A waveguide of width 3 with two bulges

x | 0 | 6 | 8 | 9 | 11 | 12 | 16 | 22
ceiling | 3 | 4 | 3 | 4 | 3 | 2 | 2 | 3
floor | 0 | −1 | 0 | −1 | 0 | 1 | 1 | 0

Two hard walls run straight between these heights, and level beyond them. Bound the eigenvalues λₙ of −∇² below the continuum.

Bounds are rounded outwards (lower ones down, upper ones up), and all levels with the potential V are rounded down. Gaps and percentages come from the printed numbers.

The continuum's edge is π²/9 = 1.096623. A cross-section of width w costs at least V = π²/w², so the lowest level of −f″ + Vf is a lower bound. Trial states f(x) times the local transverse ground state instead see W = V + (π²(a² + ab + b²)/3 + (a − b)²/4)/w², where a and b are the floor's and ceiling's slopes. So every level of −f″ + Wf is an upper bound (Born–Huang).

x | w | a, b | Ww²
0 to 6 | 3 to 5 | −1/6, 1/6 | 109π²/108 + 1/36 = 9.989
6 to 8 | 5 to 3 | 1/2, −1/2 | 13π²/12 + 1/4 = 10.94
8 to 9 | 3 to 5 | −1, 1 | 4π²/3 + 1 = 14.16
9 to 11 | 5 to 3 | 1/2, −1/2 | 13π²/12 + 1/4 = 10.94
11 to 12 | 3 to 1 | 1, −1 | 4π²/3 + 1 = 14.16
12 to 16 | 1 | 0, 0 | π² = 9.870
16 to 22 | 1 to 3 | −1/6, 1/6 | 109π²/108 + 1/36 = 9.989

At the energy edge − κ², the solution that decays on the left starts with f′/f = κ. By Sturm, a level lies lower exactly if f has a node or ends with f′/f < −κ. In unit steps, integrate with each step's least V at κ = 0.75, and with its largest W at κ = 0.59. The integration carries unrounded values.

to x | w there | least V | f′/f | largest W | f′/f
1 | 10/3 | 0.888 | 0.638 | 1.110 | 0.598
2 | 11/3 | 0.734 | 0.517 | 0.899 | 0.472
3 | 4 | 0.617 | 0.397 | 0.743 | 0.317
4 | 13/3 | 0.526 | 0.278 | 0.624 | 0.141
5 | 14/3 | 0.453 | 0.152 | 0.532 | −0.081
6 | 5 | 0.395 | 0.005 | 0.459 | −0.442
7 | 4 | 0.395 | −0.141 | 0.684 | −0.927
8 | 3 | 0.617 | −0.070 | 1.216 | −2.669
9 | 5 | 0.395 | −0.233 | 1.573 | node
10 | 4 | 0.395 | −0.503 | 0.684 | –
11 | 3 | 0.617 | −0.826 | 1.216 | –
12 | 1 | 1.097 | −1.164 | 14.159 | –
13 | 1 | 9.870 | 3.025 | 9.870 | –
14 | 1 | 9.870 | 3.055 | 9.870 | –
15 | 1 | 9.870 | 3.055 | 9.870 | –
16 | 1 | 9.870 | 3.055 | 9.870 | –
17 | 4/3 | 5.552 | 2.248 | 9.989 | –
18 | 5/3 | 3.553 | 1.751 | 5.619 | –
19 | 2 | 2.467 | 1.410 | 3.596 | –
20 | 7/3 | 1.813 | 1.157 | 2.497 | –
21 | 8/3 | 1.388 | 0.957 | 1.835 | –
22 | 3 | 1.097 | 0.792 | 1.405 | –

The first ends above −0.75 with no node, so no level is below 0.5341. The second has a node, so λ₁ ≤ 0.7486. These and finer steps give these levels, where with V only the first is a bound:

step | levels with V | with W
1 | 0.5360, 0.7680, 1.0376 | 0.7375, 1.096570
1/4 | 0.6016, 0.8571, 1.0857 | 0.6753, 1.0183
1/32 | 0.6212, 0.8911, 1.096285 | 0.6579, 0.9821

Cutting off a lead 1.5 widths down with a Robin wall of coefficient κ leaves a tail that costs at least its threshold minus κ². So λₙ is at least the smaller of that and the cut region's n-th level, which finite elements bound by Lehmann–Goerisch. The same functions, with tails that decay at the rate κ, give upper bounds. Binding is the edge minus the upper bound.

n | κ | lower | upper | binding/edge | gap/binding
1 | 0.6712 | 0.645923 | 0.645924 | 41.1% | 0.00022%
2 | 0.3874 | 0.946455 | 0.946461 | 13.7% | 0.0040%

Neumann cuts at x = 0 and 22 leave level 3 at or above 1.136, so exactly two levels lie below the edge. Of the binding energies of the first two, in steps of 1/32, V gives 105% and 137%, and W gives 97% and 76%. The stepped V also has one spurious level.